Casimir bounds for spins 1/2 and 1 on a polyhedron of 8 triangles and 6 quadrilaterals

Sites 1…6, 9, 11 have spin s = 1/2; sites 7, 8, 10, 12 have spin s = 1. H = Σ J Sᵢ·Sⱼ over 24 bonds:
J = 3 on 1–7, 1–8, 4–8, 4–10, 6–7, 6–12, 7–9, 8–9, 9–10, 9–12, 10–11, 11–12
J = 2 on 1–2, 2–3, 2–4, 2–6, 3–4, 3–5, 3–6, 4–5, 5–6, 5–11
J = 1 on 7–8, 10–12
Bound E₀, the lowest of its 20,736 energies, by splitting H into solvable pieces.

Bounds are rounded outwards (lower ones down, upper ones up). Gaps, the slack and its shares come from the printed numbers.

If H is a sum of pieces, E₀ is at least the sum of their lowest eigenvalues. S(A) sums the spins on the sites A, so S(A)² = Σ s(s+1) + 2Σ Sᵢ·Sⱼ. Two such spins of sizes a and b, coupled to c (written a ⊗ b → c), have S(A)·S(B) = [c(c+1) − a(a+1) − b(b+1)]/2. Images are under the 4 symmetries generated by (4 6)(7 8)(10 12) and (1 11)(2 5)(4 6)(7 10)(8 12).

Minimizing each bond, E₀ ≥ −10×2×(1/2)×(1/2 + 1) − 12×3×(1/2)×(1 + 1) − 2×1×(1 + 1) = −55. That would need S₄·S(2,3,5,8,10) = −3×0.75 − 2×1 = −4.25, below its minimum −2.25.

A star is a site with some of its neighbours. A linear program shares the couplings among stars:
  0.5 S₄·S(2,3,8,10) ≥ −0.5×(1/2)×(3 + 1) = −1; likewise S₄·S(3,5,8,10), S₆·S(2,3,7,12) and S₆·S(3,5,7,12)
  1.5 S₄·S(2,5,8,10) ≥ −1.5×(1/2)×(3 + 1) = −3; likewise S₆·S(2,5,7,12)
  0.5 S₇·S(1,6,8,9) ≥ −0.5×1×(5/2 + 1) = −1.75; likewise S₈·S(1,4,7,9), S₁₀·S(4,9,11,12) and S₁₂·S(6,9,10,11)
  2.5 S₉·S(7,8,10,12) ≥ −2.5×(1/2)×(4 + 1) = −6.25
  2 S₁·S(2,7,8) ≥ −2×(1/2)×(5/2 + 1) = −3.5; likewise S₁₁·S(5,10,12)
  S₃·S(2,4,5) ≥ −(1/2)×(3/2 + 1) = −1.25; likewise S₃·S(2,5,6)
  0.5 S₁·S(7,8) ≥ −0.5×(1/2)×(2 + 1) = −0.75; likewise S₁₁·S(10,12)
Pairs in several pieces get their full J: 2 + 2×0.5 = 3 on 1–7; 2×1 = 2 on 2–3; 1.5 + 0.5 = 2 on 2–4; 1 + 2×0.5 = 2 on 3–4; 1.5 + 3×0.5 = 3 on 4–8; 2×0.5 = 1 on 7–8; 2.5 + 0.5 = 3 on 7–9 (and pairs equivalent by symmetry). So E₀ ≥ −4×1 − 2×3 − 4×1.75 − 6.25 − 2×3.5 − 2×1.25 − 2×0.75 = −34.25. No weights do better: ⟨Sᵢ·Sⱼ⟩ = −0.25 on 1–2, 2–4, 2–6, 3–4, 3–6, 4–5, 5–6, 5–11; −0.75 on 1–7, 1–8, 4–8, 4–10, 6–7, 6–12, 10–11, 11–12; −0.5 on 2–3, 3–5; −1.375 on 7–8, 10–12; −0.625 on 7–9, 8–9, 9–10, 9–12 obeys all such inequalities at this energy. But it makes S(1,7,8)² = 4.75 + 2×(−2×0.75 − 1.375) = −1, below its minimum 0.75.

Adding triangles:
  3 S₉·S(7,8,10,12) ≥ −3×(1/2)×(4 + 1) = −7.5
  2 S₁·S(2,7,8) ≥ −2×(1/2)×(5/2 + 1) = −3.5; likewise S₁₁·S(5,10,12)
  S₄·S(2,8,10) ≥ −(1/2)×(5/2 + 1) = −1.75; likewise S₄·S(5,8,10), S₆·S(2,7,12) and S₆·S(5,7,12)
  0.5 S(1,7,8)² ≥ 0.5×(1/2)×(3/2) = 0.375; likewise S(10,11,12)²
  0.5 S(2,3,4)² ≥ 0.5×(1/2)×(3/2) = 0.375; likewise S(2,3,6)², S(3,4,5)² and S(3,5,6)²
  S₄·S(8,10) ≥ −(1/2)×(2 + 1) = −1.5; likewise S₆·S(7,12)
Pairs in several pieces get their full J: 2 + 1 = 3 on 1–7; 2×1 = 2 on 2–3, 2–4, 3–4; 3×1 = 3 on 4–8 (and pairs equivalent by symmetry). Subtract the squares' s(s+1) terms, 7×0.75 + 2×2 = 9.25. So E₀ ≥ −7.5 − 2×3.5 − 4×1.75 + 2×0.375 + 4×0.375 − 2×1.5 − 9.25 = −31.5. Bicliques such as S(2,5)·S(3,4,6) gain nothing.

S(A)², S(B)² and S(A)·S(B) commute, so mixed pieces are solvable too, bonded or not:
  −(17/50) S(2,3,5)·S(4,8,10) + (33/100) S(2,3,5)² + (7/200) S(4,8,10)² is least at 1/2 ⊗ 3/2 → 2: −(17/50)×(3/4) + (33/100)×(3/4) + (7/200)×(15/4) = 99/800 [2 images]
  (117/50) S₄·S(2,3,5,8,10) + (17/100) S(2,3,5,8,10)² is least at 1/2 ⊗ 5/2 → 2: (117/50)×(−7/4) + (17/100)×(35/4) = −1043/400 [2 images]
  3 S₉·S(7,8,10,12) + (7/40) S(7,8,10,12)² is least at 1/2 ⊗ 4 → 7/2: 3×(−5/2) + (7/40)×20 = −4
  2 S₁·S(2,7,8) + (1/5) S(2,7,8)² is least at 1/2 ⊗ 5/2 → 2: 2×(−7/4) + (1/5)×(35/4) = −7/4 [2 images]
  S₁·S(7,8) + (1/8) S(7,8)² is least at 1/2 ⊗ 2 → 3/2: (−3/2) + (1/8)×6 = −3/4 [2 images]
  (59/100) S₄·S(8,10) − (19/50) S(8,10)² is least at 1/2 ⊗ 2 → 3/2: (59/100)×(−3/2) − (19/50)×6 = −633/200 [2 images]
  −2 S₂·S₅ ≥ −2×(1/2)×(1/2) = −1/2
  −(2/5) S₂·S₇ ≥ −(2/5)×(1/2)×1 = −1/5; likewise S₂·S₈, S₅·S₁₀ and S₅·S₁₂
  −(7/20) S₇·S₁₀ ≥ −(7/20)×1×1 = −7/20; likewise S₈·S₁₂
Pairs in several pieces get their full J: 2 + 1 = 3 on 1–7; 2×33/50 + 2×17/50 = 2 on 2–3; 117/50 − 17/50 = 2 on 2–4, 3–4; 2×33/50 + 2×17/50 − 2 = 0 on 2–5; 2/5 + 17/50 − 17/50 − 2/5 = 0 on 2–7; 17/50 − 17/50 = 0 on 2–10, 3–7; 117/50 + 59/100 + 7/100 = 3 on 4–8; 2/5 + 7/20 + 1/4 = 1 on 7–8; 7/20 − 7/20 = 0 on 7–10; 7/20 + 17/50 + 7/100 − 19/25 = 0 on 7–12 (and pairs equivalent by symmetry). Subtract the squares' s(s+1) terms, (347/100)×(3/4) + (13/10)×2 = 2081/400. So E₀ ≥ 2×99/800 − 2×1043/400 − 4 − 2×7/4 − 2×3/4 − 2×633/200 − 1/2 − 4×1/5 − 2×7/20 − 2081/400 = −55/2.

Any state's mean energy bounds E₀ from above. A collinear state with 2, 5, 7, 8, 10, 12 down frustrates 3–4, 3–6, 7–8, 10–12 and gives −12×1.5 − 8×0.5 + 2×0.5 + 2×1 = −19. In a coupled state Sᵢ acts as gᵢS(A) (projection theorem), with g = 1 at first. Joining A to B adds the energy K times the product S(A)·S(B), where K = Σ J gᵢgⱼ over the bonds between them:
  Align S(1,9,11) to 3/2: g = 1/3.
  Align S(2,5) to 1: g = 1/2.
  Align S(7,12) to 2: g = 1/2.
  Align S(8,10) to 2: g = 1/2.
  S(2,5) with S₃, 1 ⊗ 1/2 → 1/2: product (0.75 − 2 − 0.75)/2 = −1, K = 2×2×(1/2) = 2, energy −2; g scales by (2 − 1)/0.75 = 4/3 and −1/3.
  S(2,3,5) with S(8,10), 1/2 ⊗ 2 → 5/2: product (8.75 − 0.75 − 6)/2 = 1, K = 0, energy 0; g scales by (0.75 + 1)/8.75 = 1/5 and 4/5.
  S(2,3,5,8,10) with S₄, 5/2 ⊗ 1/2 → 2: product (6 − 8.75 − 0.75)/2 = −1.75, K = 2×2×(2/15) + 2×(−1/15) + 2×3×(2/5) = 2.8, energy −4.9; g scales by (8.75 − 1.75)/6 = 7/6 and −1/6.
  S₆ with S(7,12), 1/2 ⊗ 2 → 3/2: product (3.75 − 0.75 − 6)/2 = −1.5, K = 2×3×(1/2) = 3, energy −4.5; g scales by (0.75 − 1.5)/3.75 = −1/5 and 6/5.
  S(2,3,4,5,8,10) with S(6,7,12), 2 ⊗ 3/2 → 7/2: product (15.75 − 6 − 3.75)/2 = 3, K = 2×2×(−1/5)×(7/45) + 2×(−1/5)×(−7/90) + 2×1×(7/15)×(3/5) = 7/15, energy 1.4; g scales by (6 + 3)/15.75 = 4/7 and 3/7.
  S(1,9,11) with S(2…8,10,12), 3/2 ⊗ 7/2 → 2: product (6 − 3.75 − 15.75)/2 = −6.75, K = 2×2×(4/45)×(1/3) + 4×3×(9/35)×(1/3) + 4×3×(4/15)×(1/3) = 2092/945, energy −523/35.
So E₀ ≤ −2 − 4.9 − 4.5 + 1.4 − 523/35 = −873/35, with S = 2.

method | certified E₀ | relative gap to −26.422
24 bonds | ≥ −55.000 | 108%
+ 148 stars | ≥ −34.250 | 30%
+ 8 triangles | ≥ −31.500 | 19%
+ 15 bicliques | ≥ −31.500 | 19%
18 pieces as above | ≥ −27.500 | 4.1%
SDP, ⟨O†O⟩ ≥ 0 for O linear in the spins (25 moments, <0.1 s) | ≥ −49.644 | 88%
SDP, O quadratic (499 moments, 0.5 s) | ≥ −26.604 | 0.69%
collinear | ≤ −19.000 | 28%
coupled | ≤ −24.942 | 5.6%
diagonalization (blocks ≤ 1006, 0.7 s) | −26.423 to −26.422 | 0

Uncertified ⟨Sᵢ·Sⱼ⟩, averaged over images, in the ground state (coupled state in brackets): −0.244 (−0.200) on 1–2, −0.703 (−0.589) on 1–7, −0.484 (−0.500) on 2–3, −0.214 (−0.163) on 2–4, 0.145 (0.082) on 3–4, −0.711 (−0.725) on 4–8, 0.888 (0.840) on 7–8, −0.600 (−0.589) on 7–9. The last split's slack, −26.422 + 27.5 = 1.078, divides among its pieces by how far their means in that state (from unrounded correlations) exceed their minima:
piece | mean | minimum | share with images
0.59 S₄·S(8,10) − 0.38 S(8,10)² | −3.055 | −3.165 | 20%
−0.4 S₂·S₇ | −0.152 | −0.2 | 18%
S₁·S(7,8) + 0.125 S(7,8)² | −0.683 | −0.75 | 12%
−0.35 S₇·S₁₀ | −0.284 | −0.35 | 12%
2 S₁·S(2,7,8) + 0.2 S(2,7,8)² | −1.689 | −1.75 | 11%
−0.34 S(2,3,5)·S(4,8,10) + 0.33 S(2,3,5)² + 0.035 S(4,8,10)² | 0.184 | 99/800 | 11%
2.34 S₄·S(2,3,5,8,10) + 0.17 S(2,3,5,8,10)² | −2.553 | −2.6075 | 10%
3 S₉·S(7,8,10,12) + 0.175 S(7,8,10,12)² | −3.964 | −4 | 3%
−2 S₂·S₅ | −0.487 | −0.5 | 1%
Rounding makes the shares total 98%.

Diagonalization finds S = 2 for the ground state. It puts other total spins, led by 3, above −25.461, so at least 0.961 higher.